Free energy of a spin-1/2 Heisenberg cluster of seven sites

Quantum spins a, b, c, d, e, f, g of size 1/2 have H = ΣJ S·S′ = −(a·f + a·g + b·c + d·e) + b·e + b·f + b·g + c·d + c·f + c·g. With ħ and Boltzmann's constant 1, bound F = −T ln Z at T = 1.

Bounds are rounded outwards (lower ones down, upper ones up), and the gaps between them come from the printed numbers.

There are 2⁷ = 128 states. With X = S(S + 1) = 3/4, the means mₙ of Hⁿ over them are m₁ = 0, m₂ = ΣJ²XX′/3 = (4×(3/4)² + 6×(3/4)²)/3 = 15/8 and, with two triangles, bcf and bcg, m₃ = (2/3)ΣΠ(JX) − ΣJ³XX′/6 = (2/3)(−2×27/64) − (9/8)/6 = −3/4. Exact integer traces give the next ones as 309/32, −615/64, 2283/32, −14427/128.

Adding angular momenta, −a·(f + g) ≥ −1/2, −b·c ≥ −1/4, b·(e + f + g) ≥ −5/4, c·(d + f + g) ≥ −5/4 and −d·e ≥ −1/4, so H ≥ −7/2. Likewise −a·(f + g) ≤ 1, −b·c ≤ 3/4, b·(e + f + g) ≤ 3/4, c·(d + f + g) ≤ 3/4 and −d·e ≤ 3/4, so H ≤ 4.

Z/128 is the mean over the spectrum of φ(x) = exp(−x), whose derivatives alternate in sign. A Gauss, Radau or Lobatto rule replaces the spectrum by a few weighted nodes with the same first K moments. It fixes none, one or both of those two ends as nodes, and the others are the roots of an orthogonal polynomial. By Hermite's remainder it overestimates Z if it has a node at −7/2, and otherwise underestimates it.
K = 2: Radau gives (15/113) φ(−7/2) + (98/113) φ(15/28) ≈ 4.3959 + 0.5076, so F ≥ −6.442.
   Radau gives (128/143) φ(−15/32) + (15/143) φ(4) ≈ 1.430 + 0.002, so F ≤ −5.211.
K = 3: Lobatto gives (629/7060) φ(−7/2) + 0.8630 φ(27/194) + (359/7490) φ(4) ≈ 2.950 + 0.751 + 0.001, so F ≥ −6.161.
   Gauss, from the roots of 40x² + 16x − 75, gives 0.42774 φ((−4 − √766)/20) + 0.5723 φ((−4 + √766)/20) ≈ 2.085 + 0.175, so F ≤ −5.667.
K = 4: Radau, from the roots of 718x² − 585x − 879, gives 0.04689 φ(−7/2) + 0.5716 φ(−0.7717) + 0.3815 φ(1.586) ≈ 1.553 + 1.237 + 0.078, so F ≥ −5.906.
   Radau, from the roots of 2516x² + 3000x − 3783, gives 0.30422 φ(−1.9596) + 0.6765 φ(0.7673) + 0.01928 φ(4) ≈ 2.159 + 0.314 + 0.0004, so F ≤ −5.757.
K = 5: Lobatto, from the roots of 66152x² − 6954x − 87519, gives 0.037245 φ(−7/2) + 0.4579 φ(−1.099) + 0.4956 φ(1.204) + 0.009211 φ(4) ≈ 1.233 + 1.374 + 0.149 + 0.0002, so F ≥ −5.866.
   Gauss, from the roots of 4984x³ + 3704x² − 24186x − 3207, gives 0.1497 φ(−2.548) + 0.61207 φ(−0.1304) + 0.23827 φ(1.936) ≈ 1.913 + 0.697 + 0.034, so F ≤ −5.824.
K = 6: Radau, from the roots of x³ − 0.82836x² − 3.5723x + 1.2805, gives 0.026064 φ(−7/2) + 0.2575 φ(−1.706) + 0.56229 φ(0.3425) + 0.15416 φ(2.192) ≈ 0.863 + 1.418 + 0.399 + 0.017, so F ≥ −5.845.
   Radau, from the roots of x³ + 1.6027x² − 3.8279x − 1.9358, gives 0.11293 φ(−2.7414) + 0.5451 φ(−0.4457) + 0.3376 φ(1.584) + 0.004410 φ(4) ≈ 1.751 + 0.851 + 0.069 + 8×10⁻⁵, so F ≤ −5.834.

Twenty traces took <0.01 s. Gaps are relative to −T ln 128 − F, which is 0.989 at the last row's midpoint.
K | F ≥ | F ≤ | gap
6 | −5.8443 | −5.8348 | 0.96%
7 | −5.8420 | −5.8400 | 0.20%
8 | −5.84085 | −5.84050 | 0.035%
9 | −5.840746 | −5.840688 | 0.0059%
10 | −5.8407006 | −5.8406953 | 0.00054%
11 | −5.84069867 | −5.84069789 | 7.9×10⁻⁵%
For the lower bound at K = 6, the bond-by-bond floor −11/2 gives −5.8596, and the floor −3.30 from a certified diagonalization gives −5.8428.

The susceptibility has χT = tr M²e^(−H/T)/Z, with M = ΣSᶻ. The same rules bound that trace, on the spectrum weighted by M², and it is divided by the opposite bound on Z. The mean of M² over all states is ΣX/3 = 7/4, that of M²H is (2/9)ΣJXX′ = 1/4, and higher powers of H give 79/32, −1/2, 1421/128, −2711/256. With K = 12:
T | F ≥ | F ≤ | χT ≥ | χT ≤
4 | −19.650 | −19.649 | 1.664 | 1.665
2 | −10.197 | −10.196 | 1.545 | 1.546
1 | −5.841 | −5.840 | 1.312 | 1.313
1/2 | −4.176 | −4.175 | 1.142 | 1.143
1/4 | −3.660 | −3.655 | 1.17 | 1.21